Three different atoms in a one-dimensional trap

Atoms A, B and C of masses 6, 1 and 6 move on a continuous line, each in a harmonic trap with ħ = ω = 1. Pairs repel by gδ(x − x′), with g(AB) = 0.5, g(AC) = 1 and g(BC) = 10. E is the third level of odd parity of the internal motion, without the centre of mass's ½.

Bounds are rounded outwards (lower ones down, upper ones up). Gaps come from the printed numbers.

In mass-scaled coordinates this is a plane oscillator, where a pair of reduced mass μ makes a δ line of strength γ = g√μ: 0.5√(6/7) = 0.46291 for AB, 1√3 = 1.7321 for AC and 10√(6/7) = 9.2582 for BC. Each ordering fills a wedge of angle φ, with cos²φ = (6/7) × 3/6² = 1/14 (74.50°) for BAC, cos²φ = (6/7) × (6/7)/1² = 36/49 (31.00°) for ABC and cos²φ = 3 × (6/7)/6² = 1/14 (74.50°) for ACB. Free levels are 2, 2, 4, 4, 4, 4, 6, 6, …, and hard cores on all three pairs give 3 + 180°/74.50° in BAC, so 4 ≤ E ≤ 5.417.

Weinstein weakens each line by letting it act on only n Hermite modes. With G their free resolvent, each negative eigenvalue of 1/γ + G(ε) is a level lifted above ε. One mode for each line lifts this level by less than 0.01.

Rayleigh–Ritz with polynomials in each wedge's polar coordinates gives upper bounds. Gaps are relative to the shift from 4, about 0.389.
n | trial functions | lower | upper | gap | time
1 | hard cores | 4.00 | 5.42 | 365% | 70 ms
2 | 18 | 4.38 | 4.60 | 57% | 90 ms
4 | 60 | 4.38894 | 4.38913 | 0.049% | 0.13 s
8 | 126 | 4.3889698 | 4.3889731 | 0.00085% | 0.26 s
16 | 270 | 4.38897239 | 4.38897284 | 0.00012% | 0.75 s
So 4.38897239 ≤ E ≤ 4.38897284. Eight modes give 4.175 without AB (whose trial ⟨V⟩ is 0.197), 4.041 without AC (whose trial ⟨V⟩ is 0.130) and 4.056 without BC (whose trial ⟨V⟩ is 0.019).

The same methods enclose the other low levels of this symmetry.
level | free | bounds (lower at n = 8) | all cores hard
lowest | 2 | [2.571245, 2.571263] | 1 + 180°/74.50° ≈ 3.416 in BAC
second | 2 | [3.106002, 3.106031] | 1 + 180°/74.50° ≈ 3.416 in ACB
fourth | 4 | [4.507498, 4.507547] | 3 + 180°/74.50° ≈ 5.416 in ACB
fifth | 4 | [5.06787, 5.06798] | 1 + 360°/74.50° ≈ 5.832 in BAC
sixth | 4 | [5.230491, 5.230493] | 1 + 360°/74.50° ≈ 5.832 in ACB

Scaling all couplings:
g(AB), g(AC), g(BC) | lower at n = 16 | upper
0.05, 0.1, 1 | 4.0398877 | 4.0398878
0.25, 0.5, 5 | 4.2018747 | 4.2018750
1, 2, 20 | 4.6768777 | 4.6768803
5, 10, 100 | 5.191945 | 5.191992